The spinless Salpeter equation for a particle of mass 1 in a half-screened charge

In the continuum in three dimensions (ħ = c = 1), H = √(p² + 1) + V(r), with V = −0.175(1 + e^(−0.2r))/r. Bound the lowest level E for ℓ = 0, 1 and 2. Gaps are relative to the binding energy below 1.

Bounds are rounded outwards (lower ones down, upper ones up); those from the best φ have an extra margin of 10⁻⁸. Gaps and other percentages come from the printed numbers.

Two local substitutes for the root give lower bounds. One is Herbst's inequality, which in the sector ℓ is |p| ≥ C/r with C = 2Γ(ℓ/2 + 1)²/Γ(ℓ/2 + ½)². It's applied after √(p² + 1) ≥ s|p| + √(1 − s²) for any s in [0, 1]. The other uses that the square root is operator monotone: for any φ(r), 1 + p² ≥ M = 1 + φ′ + (2ℓ + 2)φ/r − φ², so H ≥ V + √M if M ≥ 0. From above, the root lies below each tangent (1 + p² + μ²)/(2μ), which gives a Schrödinger operator, and Ritz's method can take it exactly in momentum space. All bounds are proved in interval arithmetic. Brackets show the gap to the best bound on the other side.

For ℓ = 0, where the binding energy is about 0.0449 (uncertified):
- With C = 2/π and s = 0.55, V + 0.55C/r ≥ 0, with its minimum at r → ∞, and the mass adds about 0.83516, so E ≥ 0.835 (268%).
- φ = 0.253/r + 0.328r/√(0.25 + r²) gives M = 0.188991/r² + 1 + 0.818032/√(0.25 + r²) − 0.107584r²/(0.25 + r²) − 0.328r²/(0.25 + r²)^(3/2) and E ≥ 0.9446 (24%), tightest at r ≈ 1.4 and ∞.
- φ = 0.257/r + 0.317r/√(0.25 + r²) + 0.014r e^(−0.2r) gives M = 0.190951/r² + 1 + 0.034804e^(−0.2r) − 0.0028r e^(−0.2r) + 0.788062/√(0.25 + r²) − 0.000196r²e^(−0.4r) − 0.008876r²e^(−0.2r)/√(0.25 + r²) − 0.100489r²/(0.25 + r²) − 0.317r²/(0.25 + r²)^(3/2) and E ≥ 0.9481 (16%), tightest at r ≈ 1.5, 8.1 and ∞.
- φ = 0.143/r + 0.31r/√(0.25 + r²) + 0.015r e^(−0.2r) + 0.102/(0.1 + r) gives E ≥ 0.9499 (12%), tightest at r ≈ 1.5 and 7.9.
- The best φ solves a Klein–Gordon problem: a validated node count shows 1 + p² ≥ max(0.9515 − V, 0)², so E ≥ 0.9515 (8.6%).
- The nonrelativistic tangent μ = 1 adds 1 to the level of p²/2 + V, at most −0.03737, so E ≤ 0.9627 (25%).
- The tangent μ = 1.058 adds about 1.00159 to the level of p²/2.116 + V, at most −0.04046, so E ≤ 0.9612 (22%).
- The radial function e^(−0.4r) has ⟨V⟩ ≈ −0.11480 and ⟨p²⟩ = 0.16, so Jensen's inequality would put its kinetic term below 1.07704. Its momentum density, ∝ p²/(p² + 0.16)⁴, gives about 1.07225, so E ≤ 0.9575 (13%).
- Polynomials of 4, 6 and 8 terms times e^(−0.8r) give E ≤ 0.95665, 0.95553 and 0.95535 (1.2 s).
So 0.9515 ≤ E ≤ 0.95535, a gap of 8.6%. The last Ritz step gained 4.7% of that.

For ℓ = 1, where the binding energy is about 0.00439 (uncertified):
- With C = π/2 and s = 0.23, V + 0.23C/r ≥ 0, with its minimum at r → ∞, and the mass adds about 0.973191, so E ≥ 0.9731 (513%).
- φ = 1.5/r gives M = 2.25/r² + 1 and E ≥ 0.99110 (103%), tightest at r ≈ 8.5.
- φ = 0.4/r + 0.0895r/√(4 + r²) gives M = 1.04/r² + 1 + 0.3759/√(4 + r²) − 0.00801025r²/(4 + r²) − 0.0895r²/(4 + r²)^(3/2) and E ≥ 0.99550 (2.5%), tightest at r ≈ 7.6 and 30.
- φ = 0.27/r + 0.0922r/√(4 + r²) + 0.00541r e^(−0.2r) gives M = 0.7371/r² + 1 + 0.0241286e^(−0.2r) − 0.001082r e^(−0.2r) + 0.411212/√(4 + r²) − 0.0000292681r²e^(−0.4r) − 0.000997604r²e^(−0.2r)/√(4 + r²) − 0.00850084r²/(4 + r²) − 0.0922r²/(4 + r²)^(3/2) and E ≥ 0.995589 (0.47%), tightest at r ≈ 5.4, 19 and 44.
- The best φ gives E ≥ 0.9956083 (0.026%).
- The nonrelativistic tangent μ = 1 adds 1 to the level of p²/2 + V, at most −0.00434145, so E ≤ 0.9956586 (1.1%).
- The tangent μ = 1.0057 adds about 1.00001615 to the level of p²/2.0114 + V, at most −0.00437373, so E ≤ 0.9956425 (0.78%).
- The radial function r e^(−0.11r) has ⟨V⟩ ≈ −0.01034959 and ⟨p²⟩ = 0.0121, so Jensen's inequality would put its kinetic term below 1.00603181. Its momentum density, ∝ p⁴/(p² + 0.0121)⁶, gives about 1.00600898, so E ≤ 0.9956594 (1.2%).
- Polynomials of 4, 6 and 8 terms times r e^(−0.15r) give E ≤ 0.99561492, 0.99560985 and 0.99560946 (1.2 s).
So 0.9956083 ≤ E ≤ 0.99560946, a gap of 0.026%. The last Ritz step gained 34% of that.

For ℓ = 2, where the binding energy is about 0.00171 (uncertified):
- With C = 8/π and s = 0.14, V + 0.14C/r ≥ 0, with its minimum at r → ∞, and the mass adds about 0.990152, so E ≥ 0.99015 (476%).
- φ = 2.5/r gives M = 6.25/r² + 1 and E ≥ 0.99754 (44%), tightest at r ≈ 35.
- φ = 0.357/r + 0.0576r/(5 + r) gives M = 1.657551/r² + 1 + 0.3620736/(5 + r) − 0.0576r/(5 + r)² − 0.00331776r²/(5 + r)² and E ≥ 0.998274 (0.74%), tightest at r ≈ 8.6 and 52.
- φ = 0.2954/r + 0.058522r/(5 + r) + 0.00388r e^(−0.2r) gives M = 1.38973884/r² + 1 + 0.024867696e^(−0.2r) − 0.000776r e^(−0.2r) + 0.3750792024/(5 + r) − 0.0000150544r²e^(−0.4r) − 0.00045413072r²e^(−0.2r)/(5 + r) − 0.058522r/(5 + r)² − 0.003424824484r²/(5 + r)² and E ≥ 0.99828605 (0.035%), tightest at r ≈ 25 and 61.
- The best φ gives E ≥ 0.9982866281 (0.0010%).
- The nonrelativistic tangent μ = 1 adds 1 to the level of p²/2 + V, at most −0.0017105090, so E ≤ 0.998289491 (0.17%).
- The tangent μ = 1.0018 adds about 1.0000016171 to the level of p²/2.0036 + V, at most −0.0017136530, so E ≤ 0.998287965 (0.078%).
- The radial function r² e^(−0.059r) has ⟨V⟩ ≈ −0.0034506513 and ⟨p²⟩ = 0.003481, so Jensen's inequality would put its kinetic term below 1.0017389880. Its momentum density, ∝ p⁶/(p² + 0.003481)⁸, gives about 1.0017377906, so E ≤ 0.998287140 (0.030%).
- Polynomials of 4, 6 and 8 terms times r² e^(−0.08r) give E ≤ 0.998286961, 0.998286661 and 0.998286646 (1.3 s).
So 0.9982866281 ≤ E ≤ 0.998286646, a gap of 0.0010%.

The step from ℓ = 0 to ℓ = 1 is therefore between 0.0402 and 0.0442.